Raising a lower bound a few operators at a time: 4 electrons in 4 orbitals of Ti(CN)O⁻ with its Ti–O bond stretched to 4.05 Å

Ti(CN)O⁻, linear at the metal, with its Ti–O bond stretched from 1.64 to 4.05 Å. It lies along z. We keep 4 electrons in 4 localized ROHF/def2-SVP orbitals of the triplet, and freeze the other 40. Filled in the mean field: 1 = σ(Ti–O). Half filled: 2 = dδ(Ti), 3 = dz²(Ti). Empty: 4 = σ*(Ti–O).

Let a_p and b_p remove an up and a down electron from orbital p, and E_pq = a_p†a_q + b_p†b_q. Then H = Σ h_pq E_pq + ½ Σ (pq|rs) (E_pq E_rs − δ_qr E_ps) is defined by these rounded integrals, with h_pq = h_qp and (pq|rs) = (qp|rs) = (rs|pq). Any others are set to zero. That can drop small repulsion integrals. With that and the rounding, this H is only a model of the active space. Energies are in millihartree.
h11 = −806, h22 = −1355, h33 = −1268, h44 = −484, h13 = 79, h14 = −88, h34 = −87
(11|11) = 215, (11|22) = 263, (11|33) = 260, (11|44) = 210, (22|22) = 673, (22|33) = 572, (22|44) = 166, (33|33) = 586, (33|44) = 180, (44|44) = 618
(12|12) = 6, (13|13) = 16, (14|14) = 57, (23|23) = 27, (34|34) = 18
(11|14) = 5, (11|34) = 9, (22|13) = −43, (22|14) = 45, (22|34) = 59, (33|13) = −36, (33|14) = 37, (33|34) = 62, (44|13) = 31, (44|14) = −146, (44|34) = −55
(12|23) = −5, (12|24) = 2, (13|14) = −12, (13|34) = −6, (14|34) = 24, (23|24) = 2

E₀ is the lowest energy of this finite-basis H for 4 electrons with total spin 1. ⟨H⟩ is linear in the moments γ_pq = ⟨E_pq⟩ and Γ(pq|rs) = ⟨E_pq E_rs⟩ − δ_qr γ_ps, the spin-free one- and two-electron reduced density matrices (RDMs). As H is real, we can take the state to be real, with γ_pq = γ_qp and Γ(pq|rs) = Γ(rs|pq) = Γ(qp|sr). Minimizing ⟨H⟩ over all values of the moments that meet a chosen set of necessary conditions is a semidefinite program, and gives a lower bound (the variational 2-RDM method, or bootstrap).

Our operators are the excitations E_pq, the triplet excitations M_pq = √6 b_p†a_q, the singlet pairs S_pq = b_q a_p + b_p a_q, the triplet pairs T_pq = √6 a_q a_p, the hole pairs S† and T†, and c_p = √2 a_p and c†. The square roots only clear fractions. Averaging a state over all directions of its spin leaves γ and Γ unchanged, so we always do so, for trial states too. Then γ and Γ determine the averages of our operators' products. Normal ordering gives
⟨E_pq†E_rs⟩ = δ_pr γ_qs + Γ(qp|rs)
⟨M_pq†M_rs⟩ = 3δ_pr γ_qs − Γ(qp|rs) − 2Γ(qs|rp)
⟨S_pq†S_rs⟩ = Γ(pr|qs) + Γ(ps|qr)
⟨T_pq†T_rs⟩ = Γ(pr|qs) − Γ(ps|qr)
For holes, add 2δ_pq w_rs + 2δ_rs w_pq − δ_ps w_rq − δ_rq w_ps to each Γ(pq|rs), where w = δ − γ.

The N-representability conditions that we impose are:
- Sum rules, two for the number of electrons and one for the total spin: Σ γ_pp = 4, Σ_r Γ(pq|rr) = 3γ_pq and Σ Γ(pq|qp) = −4.
- Box bounds: 0 ≤ γ_pp ≤ 2, 0 ≤ Γ(pp|qq) ≤ 4, and any other γ is within ±1 and Γ within ±2.
- ⟨A†A⟩ ≥ 0 for each single operator A above.
- The square O†O has ⟨O†O⟩ ≥ 0 for every real combination O of the operators in a chosen basis, so that their moment matrix ⟨A†B⟩ is positive semidefinite. It has a block for each type of operator, and the constant 1 counts as type E. Complete blocks give the P (S, T), Q (S†, T†) and G (E, M) conditions.

This H is small enough to diagonalize, so we do that first. To make a trial state, we take the main kets of the exact lowest state, and optimize and round their amplitudes. This trial state, which we don't normalize, gives an upper bound. In its kets, pq creates the singlet pair a_p†b_q† + a_q†b_p†, pp creates a_p†b_p†, and a lone p creates a_p†.
ψ = 200|11 2 3⟩ − 27|44 2 3⟩ − 19|14 2 3⟩ − 11|33 2 4⟩ − 10|11 2 4⟩ − 10|44 1 2⟩ + 9|13 2 4⟩
Its energy is U ≈ −2461.073, and its correlation energy, counted from its first ket, is 10.1. The orbitals hold 1.93, 1.00, 1.00 and 0.07 electrons. By the gap we mean U minus the lower bound, and by a gain or loss a rise or fall of the lower bound. We also solve with complete blocks beforehand, and use that bound and E₀ to judge our progress and decide when to stop.

We start from 25 operators, and add 12 by a quick search that, after each solve, takes the candidate with the highest estimated gain per operator. That gives this basis:
Complete blocks: c, c†
Block E: all but E12, E21, E23, E24, E31, E32 and E42
Block M: M11, M13, M14, M22, M33, M34, M44
Block S: all but S12, S13, S23 and S24
Block S†: all but S12†, S23†, S24† and S34†
The bound is then −2471.95.

At each step we look for single operators or small groups that would rule out the current minimizer, and shortlist them, mainly by cheap estimates that use ψ. We try each candidate by solving again, and keep the one that raises the bound most per operator. Those that we show or work through are picked afterwards: the winner, and a sample that favours large gains and violations. Choices are made before rounding, and ties or very near ties are broken arbitrarily. Gains, losses and computed bounds follow from the rounded gaps, so a very small gain or loss shows as zero. Moments, matrix entries, weights and other diagnostics are each rounded from unrounded values, so they can disagree in the last digits, or show as zero when small. Numbers are computed in floating point unless they are called proved. Proved bounds are rounded outwards, and the windows between them come from the printed numbers, as do percentages. By the minimizer we mean the optimal moments, taken near their analytic centre if they aren't unique.

The dual solution is a certificate: it writes ⟨H⟩ as the bound plus nonnegative terms, such as weighted squares. A term's slack is its value in ψ, so the slacks add up to the gap and show where the bound, or ψ, falls short. In a tight certificate, an operator's square can therefore have a large weight only if the operator nearly annihilates ψ. A certificate's split into squares isn't unique, so squares that we quote in different places can come from different splits. If a square averages to −v at the minimizer, forcing it up to zero should raise the bound by about kv²/2, where k is its stiffness. A new operator often gains more than that, since it allows other squares too. One extra solve gives the stiffness of every square: 1/k = gᵀ(∇²Φ)⁻¹g, where g is the gradient of that average with respect to the independent moments, and Φ = −μ Σ log det is the interior-point solver's barrier, summed over the blocks and scalar inequalities, at the central path's point with μ = gap/200.

Step 1. The gap is 10.88. We try 13 candidates, and show 9.
Slack in each block or other part of the certificate, leaving out any that rounds to zero: single operators 1.3, E 4.1, M 2.7, S 0.6, S† 2.2.
Terms with most slack, taking at most one from each block: the square of E44 + 0.79 E11 − 0.43 E14 − 1.79 + … with weight 110 has 2.8; the square of M13 − 0.4 M34 − 0.4 M14 + 0.39 M11 + … with weight 10 has 2.6.
(a) The minimizer has Γ(12|23) = 0.31 (0.02 in ψ; coefficient −10 in ⟨H⟩, counting every term with this moment), γ22 = 1.00, Γ(12|21) = −1.00 and Γ(23|32) = −1.00. For O = E12 − E32,
⟨O†O⟩ = [γ22 + Γ(12|21)] + [γ22 + Γ(23|32)] − 2Γ(12|23) = 0.00 + 0.00 − 0.62 = −0.62, against 0.015 in ψ.
Adding E12 and E32 would give the enlarged matrix the lowest eigenvalue −0.31, whose eigenvector's square has stiffness 41, which suggests a gain of 2.0. They gain 1.56, though neither helps alone.
(b) The minimizer has Γ(13|14) = 0.20 (0.05 in ψ; coefficient −24 in ⟨H⟩) and Γ(11|11) = 1.76 (1.90 in ψ). For A = S11†, B = S13†, C = S34† and D = S44†,
⟨A†A⟩ = 4 − 4γ11 + 2Γ(11|11) = 0.16
⟨A†B⟩ = −2γ13 + 2Γ(11|13) = 0.05, ⟨B†B⟩ = 2 − γ11 − γ33 + Γ(11|33) + Γ(13|31) = 0.15
⟨A†C⟩ = 2Γ(13|14) = 0.39, ⟨B†C⟩ = −γ14 + Γ(13|34) + Γ(14|33) = 0.17, ⟨C†C⟩ = 2 − γ33 − γ44 + Γ(33|44) + Γ(34|43) = 1.01
⟨A†D⟩ = 2Γ(14|14) = −0.46, ⟨B†D⟩ = 2Γ(14|34) = −0.65, ⟨C†D⟩ = −2γ34 + 2Γ(34|44) = 0.16, ⟨D†D⟩ = 4 − 4γ44 + 2Γ(44|44) = 3.50
So O = A + 0.8B − 0.5C + 0.3D has ⟨O†O⟩ = −0.26, against 0.14 in ψ.
Adding S34† would give eigenvalue −0.16 and stiffness 46, so we expect 0.59. It gains 0.88.
(c) The minimizer has Γ(14|34) = −0.32 (−0.05 in ψ; coefficient 48 in ⟨H⟩), Γ(11|33) = 1.82, Γ(13|31) = −0.83 and Γ(44|44) = 0.05. For O = S44 + 0.5 S13,
⟨O†O⟩ = 2Γ(44|44) + 0.25[Γ(11|33) + Γ(13|31)] + 2Γ(14|34) = 0.10 + 0.25 − 0.64 = −0.29, against 0.23 in ψ.
Adding S13 would give eigenvalue −0.30 and stiffness 91, so we expect 4.1. It gains 6.46.
Gains from other candidates: E21 and E23 → 0.35; E31 → 0.65; M31 → 0.31; M31 and M43 → 1.77; M41 → 1.65; S12† and S23† → 1.91.
We keep S13, which takes a singlet pair from σ(Ti–O) and dz²(Ti). The new certificate has S13 in the square of S44 − 0.27 S34 − 0.2 S14 + 0.09 S13 + …, with weight 100, and its cross terms with S13 supply 38 of the coefficient 48 of Γ(14|34) in ⟨H⟩.

Step 2. The gap is 4.42. We try 16 candidates, and show 9.
Slack by part: single operators 0.66, E 0.35, M 3.00, S 0.38, S† 0.03.
(a) The minimizer has Γ(12|23) = 0.34 (0.02 in ψ; coefficient −10 in ⟨H⟩). For A = S12† and B = S23†,
⟨A†A⟩ = 2 − γ11 − γ22 + Γ(11|22) + Γ(12|21) = 0
⟨A†B⟩ = −γ13 + Γ(12|23) + Γ(13|22) = 0.35, ⟨B†B⟩ = 2 − γ22 − γ33 + Γ(22|33) + Γ(23|32) = 0
So O = A − B has ⟨O†O⟩ = −0.70, against 0.015 in ψ.
Adding S12† and S23† would give eigenvalue −0.35 and stiffness 49, so we expect 3.0. They gain 1.77, though neither helps alone.
(b) The minimizer has Γ(12|23) = 0.34 (0.02 in ψ; coefficient −10 in ⟨H⟩). For A = S23, B = S12 and C = S24,
⟨A†A⟩ = Γ(22|33) + Γ(23|32) = 0.01
⟨A†B⟩ = Γ(12|23) + Γ(13|22) = 0.32, ⟨B†B⟩ = Γ(11|22) + Γ(12|21) = 0.89
⟨A†C⟩ = Γ(22|34) + Γ(23|42) = −0.08, ⟨B†C⟩ = Γ(12|24) + Γ(14|22) = −0.12, ⟨C†C⟩ = Γ(22|44) + Γ(24|42) = 0.04
So O = A − 0.3B + 0.3C has ⟨O†O⟩ = −0.12, against 0.11 in ψ.
Adding S12, S23 and S24 would give eigenvalue −0.11 and stiffness 180, so we expect 1.1. They gain 1.81, though none of them helps alone.
(c) The minimizer has Γ(12|23) = 0.34 (0.02 in ψ; coefficient −10 in ⟨H⟩), Γ(11|22) = 1.89, Γ(12|21) = −1.00, Γ(13|22) = −0.02, Γ(22|33) = 1.00 and Γ(23|32) = −1.00. For O = S23 − 0.3 S12,
⟨O†O⟩ = [Γ(22|33) + Γ(23|32)] + 0.09[Γ(11|22) + Γ(12|21)] − 0.6[Γ(12|23) + Γ(13|22)] = 0.000 + 0.080 − 0.192 = −0.112, against 0.10 in ψ.
Adding S12 and S23 would give eigenvalue −0.10 and stiffness 86, so we expect 0.43. They gain 0.83, though neither helps alone.
Gains from other candidates: E12 and E32 → 1.58; E23 and E24 → 0.07; M41 → 0.12; M43 → 0.27; S23 and S24 → 0.06; S34† → 0.33.
We keep S12† and S23†. Since S12† puts an electron into the nearly full σ(Ti–O), it nearly annihilates ψ, and its square averages to only 0.039 there. The new certificate has S12† in the square of S12† − 0.53 S23†, with weight 8.8, and its cross terms with S12† supply −9.3 of the coefficient −10 of Γ(12|23) in ⟨H⟩.

Step 3. The gap is 2.647. We try 18 candidates, and show 8.
Terms with most slack: the square of M34 + 0.72 M14 − 0.52 M11 − 0.3 M22 + … with weight 3.8 has 1.6.
(a) The minimizer has Γ(23|42) = −0.22 (0.04 in ψ; coefficient 4 in ⟨H⟩). For A = M34, B = M22, C = M31 and D = M33,
⟨A†A⟩ = 3γ44 − 2Γ(33|44) − Γ(34|43) = 0.150
⟨A†B⟩ = −Γ(22|34) − 2Γ(23|42) = 0.52, ⟨B†B⟩ = 3γ22 − 3Γ(22|22) = 2.99
⟨A†C⟩ = 3γ14 − Γ(13|34) − 2Γ(14|33) = −0.42, ⟨B†C⟩ = −2Γ(12|23) − Γ(13|22) = 0.05, ⟨C†C⟩ = 3γ11 − 2Γ(11|33) − Γ(13|31) = 2.80
⟨A†D⟩ = 3γ34 − 3Γ(33|34) = −0.20, ⟨B†D⟩ = −Γ(22|33) − 2Γ(23|32) = 1.00, ⟨C†D⟩ = 3γ13 − 3Γ(13|33) = −0.05, ⟨D†D⟩ = 3γ33 − 3Γ(33|33) = 2.96
So O = A − 0.2B + 0.2C + 0.1D has ⟨O†O⟩ = −0.051, against 0.20 in ψ.
Adding M31 would give eigenvalue −0.11 and stiffness 140, so we expect 0.85. It gains 0.683.
(b) The minimizer has γ34 = −0.080 (−0.052 in ψ; coefficient −174 in ⟨H⟩) and γ44 = 0.096 (0.073 in ψ). For A = T14†, B = T13† and C = T34†,
⟨A†A⟩ = 6 − 3γ11 − 3γ44 + Γ(11|44) − Γ(14|41) = 0.033
⟨A†B⟩ = −3γ34 + Γ(11|34) − Γ(13|41) = 0.054, ⟨B†B⟩ = 6 − 3γ11 − 3γ33 + Γ(11|33) − Γ(13|31) = 0.080
⟨A†C⟩ = −3γ13 + Γ(13|44) − Γ(14|43) = 0.078, ⟨B†C⟩ = 3γ14 + Γ(13|34) − Γ(14|33) = −0.17, ⟨C†C⟩ = 6 − 3γ33 − 3γ44 + Γ(33|44) − Γ(34|43) = 2.84
So O = A − 0.7B − 0.1C has ⟨O†O⟩ = −0.014, against 0.011 in ψ.
Adding T13†, T14† and T34† would give eigenvalue −0.011 and stiffness 280, so we expect 0.017. They gain 0.029.
Gains from other candidates: E21, E23 and E24 → 1.346; E23 and E24 → 1.319; E31 → 0.116; M41 → 0.100; S23 and S24 → 1.331; S24† → 0.578.
We keep M31, which moves an electron from σ(Ti–O) to dz²(Ti) and flips its spin. To see why M34 and M31 go together, note that M34|14 2 3⟩ = M31|11 2 3⟩ and M34|13 2 4⟩ = −M31|11 2 3⟩. In ψ, |14 2 3⟩, |13 2 4⟩ and |11 2 3⟩ have amplitudes −19, 9 and 200, so they cancel in M34 + 0.14 M31. Its square averages to 0.086 in ψ, against 0.13 for M34 alone. The new certificate has M31 in the square of M34 + 0.98 M14 − 0.6 M11 + 0.22 M31 + …, with weight 4.1, and its cross terms with M31 supply −5.2 of the coefficient −24 of Γ(13|14) in ⟨H⟩.

Step 4. The gap is 1.964. We try 13 candidates, and show 6.
Terms with most slack: the square of M14 + 0.99 M34 − 0.55 M11 + 0.29 M44 + … with weight 4.0 has 1.2.
add | lowest eigenvector of the enlarged matrix | eigenvalue −v | eigenvector's square in ψ | k | kv²/2 | gain
E12, E32 | 0.8 E32 + 0.6 E12 | −0.0053 | 0.032 | 480 | 0.007 | 0.013
E23, E24 | 0.7 E23 + 0.7 E24 | −0.21 | 0.006 | 54 | 1.2 | 0.774
E32, E42 | E32 + 0.2 E42 | −0.026 | 0.045 | 450 | 0.15 | 0.227
M41 | 0.6 M34 + 0.6 M14 + 0.3 M11 − 0.2 M41 + … | −0.055 | 0.11 | 220 | 0.33 | 0.417
S23, S24 | 0.7 S23 + 0.7 S24 | −0.20 | 0.006 | 60 | 1.2 | 0.772
T14, T34 | 0.9 T14 + 0.5 T34 | −0.0073 | 0.0031 | 1700 | 0.045 | 0.047
We keep M41, which moves an electron from σ(Ti–O) to σ*(Ti–O) and flips its spin. Note that M14|44 2 3⟩ = −M41|11 2 3⟩. These kets have amplitudes −27 and 200 in ψ, so they cancel in M14 − 0.14 M41. Its square averages to 0.022 in ψ, against 0.12 for M14 alone. The new certificate has M41 in the square of M14 + 0.66 M34 + 0.29 M11 − 0.18 M41 + …, with weight 10, and its cross terms with M41 supply 11 of the coefficient 57 of Γ(14|14) in ⟨H⟩.

Step 5. The gap is 1.547. We try 14 candidates, and show 8.
add | eigenvector | −v | in ψ | k | kv²/2 | gain
E23, E24 | 0.7 E23 + 0.7 E24 | −0.20 | 0.007 | 48 | 1.0 | 0.530
E31 | E14 + 0.2 E11 + 0.2 E13 − 0.09 E31 + … | −0.0052 | 0.0022 | 3000 | 0.041 | 0.047
E32, E42 | E32 + 0.1 E42 | −0.016 | 0.039 | 580 | 0.074 | 0.113
M43 | 0.6 M14 + 0.5 M11 + 0.4 M13 − 0.09 M43 + … | −0.012 | 0.019 | 2100 | 0.15 | 0.187
S23, S24 | 0.7 S23 + 0.7 S24 | −0.20 | 0.007 | 51 | 1.0 | 0.529
S24† | 0.8 S23† − 0.5 S12† + 0.2 S24† | −0.028 | 0.020 | 380 | 0.15 | 0.214
T13, T14, T34 | 0.7 T34 + 0.7 T14 − 0.06 T13 | −0.023 | 0.016 | 610 | 0.16 | 0.180
T14, T34 | 0.8 T14 + 0.6 T34 | −0.016 | 0.011 | 1100 | 0.14 | 0.129
We keep E23 and E24. Since E24 takes an electron from the nearly empty σ*(Ti–O), it nearly annihilates ψ, and its square averages to only 0.028 there. The new certificate has E24 in the square of E23 + 0.2 E24, with weight 10, and its cross terms with E24 supply all of the coefficient 4 of Γ(23|42) in ⟨H⟩.

Step 6. The gap is 1.017. We try 14 candidates, and show 8.
Slack by part: single operators 0.14, E 0.14, M 0.47, S 0.15, S† 0.12.
Terms with most slack: the square of M14 + 0.41 M44 + 0.19 M11 − 0.11 M41 + … with weight 15 has 0.41; the square of S44 + 0.53 S14 + 0.21 S11 − 0.19 S34 + … with weight 31 has 0.13.
add | eigenvector | −v | in ψ | k | kv²/2 | gain
E12 | 0.8 E23 + 0.5 E12 + 0.2 E24 | −0.0014 | 0.012 | 1900 | 0.002 | 0.006
E31 | 0.7 E14 + 0.6 E33 − 0.3 E44 − 0.06 E31 + … | −0.0017 | 0.0023 | 6600 | 0.010 | 0.035
E32, E42 | 0.9 E32 + 0.4 E23 − 0.06 E42 | −0.0047 | 0.0050 | 2800 | 0.031 | 0.049
M43 | 0.9 M14 + 0.3 M34 + 0.2 M11 − 0.08 M43 + … | −0.010 | 0.019 | 2100 | 0.11 | 0.120
S12, S23, S24 | 0.9 S23 + 0.4 S24 + 0.08 S12 | −0.0030 | 0.0021 | 2100 | 0.009 | 0.016
S34† | 0.5 S33† + 0.4 S22† + 0.4 S11† − 0.2 S34† + … | −0.014 | 0.010 | 320 | 0.031 | 0.052
T13, T14, T34 | 0.9 T14 + 0.5 T34 − 0.018 T13 | −0.0054 | 0.0028 | 1500 | 0.022 | 0.021
T14, T34 | 0.9 T14 + 0.5 T34 | −0.0049 | 0.0026 | 1500 | 0.018 | 0.019
We keep M43, which moves an electron from dz²(Ti) to σ*(Ti–O) and flips its spin. The new certificate has M43 in the square of M14 + 0.27 M34 + 0.24 M11 − 0.07 M43 + …, with weight 19, and its cross terms with M43 supply 7.7 of the coefficient 48 of Γ(14|34) in ⟨H⟩.

With 8 operators added, the bound is −2461.970 and the gap is 0.897. We stop here, because little is left to gain in this way.

To judge what completing one block would gain, we can add up kv²/2 over the negative eigenvectors that it would have at the last minimizer:
block | lowest eigenvalue | Σ kv²/2 | gain
E | −0.011 | 0.10 | 0.127
M | 0 | 0 | 0.000
S | −0.0075 | 0.021 | 0.026
S† | −0.014 | 0.060 | 0.095
T | −0.0088 | 0.024 | 0.024
T† | 0.0027 | 0 | 0.000
Completing every block, which gives all of P, Q and G, would leave a gap of 0.679. Adding the T1 and T2 conditions as well, ⟨O†O + OO†⟩ ≥ 0 for every cubic O, would leave 0.080.

To see which of the first 5 choices still matter, we take each out of the final basis in turn:
operators | gain when added | loss if removed now
S13 | 6.46 | 2.17
S12†, S23† | 1.77 | 2.96
M31 | 0.683 | 0.411
M41 | 0.417 | 0.287
E23, E24 | 0.530 | 0.463

The sum-of-squares certificate for the conditions that we chose, rounded to rational numbers and verified in exact arithmetic, proves E₀ ≥ −2461.970. These are some of its main squares:
weight | operator | slack
219 | E44 + 0.91 E11 + 0.25 E13 − 2.11 + … | 0.08
127 | S44 − 0.6 S14 − 0.28 S34 + 0.07 S11 + … | 0.01
33 | S14 + 0.12 S11 + 0.08 S13 + 0.07 S34 + … | 0.07
19 | M14 + 0.28 M11 + 0.24 M34 − 0.16 M41 + … | 0.41
6.4 | S33† − 0.87 S13† + 0.67 S14† + 0.65 S11† + … | 0.004
3.2 | M11 − 0.76 M34 + 0.63 M44 + 0.36 M13 + … | 0.10
The sum E11 + E44 counts the electrons in σ(Ti–O) and σ*(Ti–O) together, and that number fluctuates much less than its parts: its variance is 0.0076 in ψ, against 0.11 for E44 alone.

With the trial state, we have proved −2461.970 ≤ E₀ ≤ −2461.073, a window of 0.897, or 8.9% of ψ's correlation energy. Our earlier diagonalization gave E₀ ≈ −2461.153, so the lower bound is off by 0.817 and the upper by 0.080.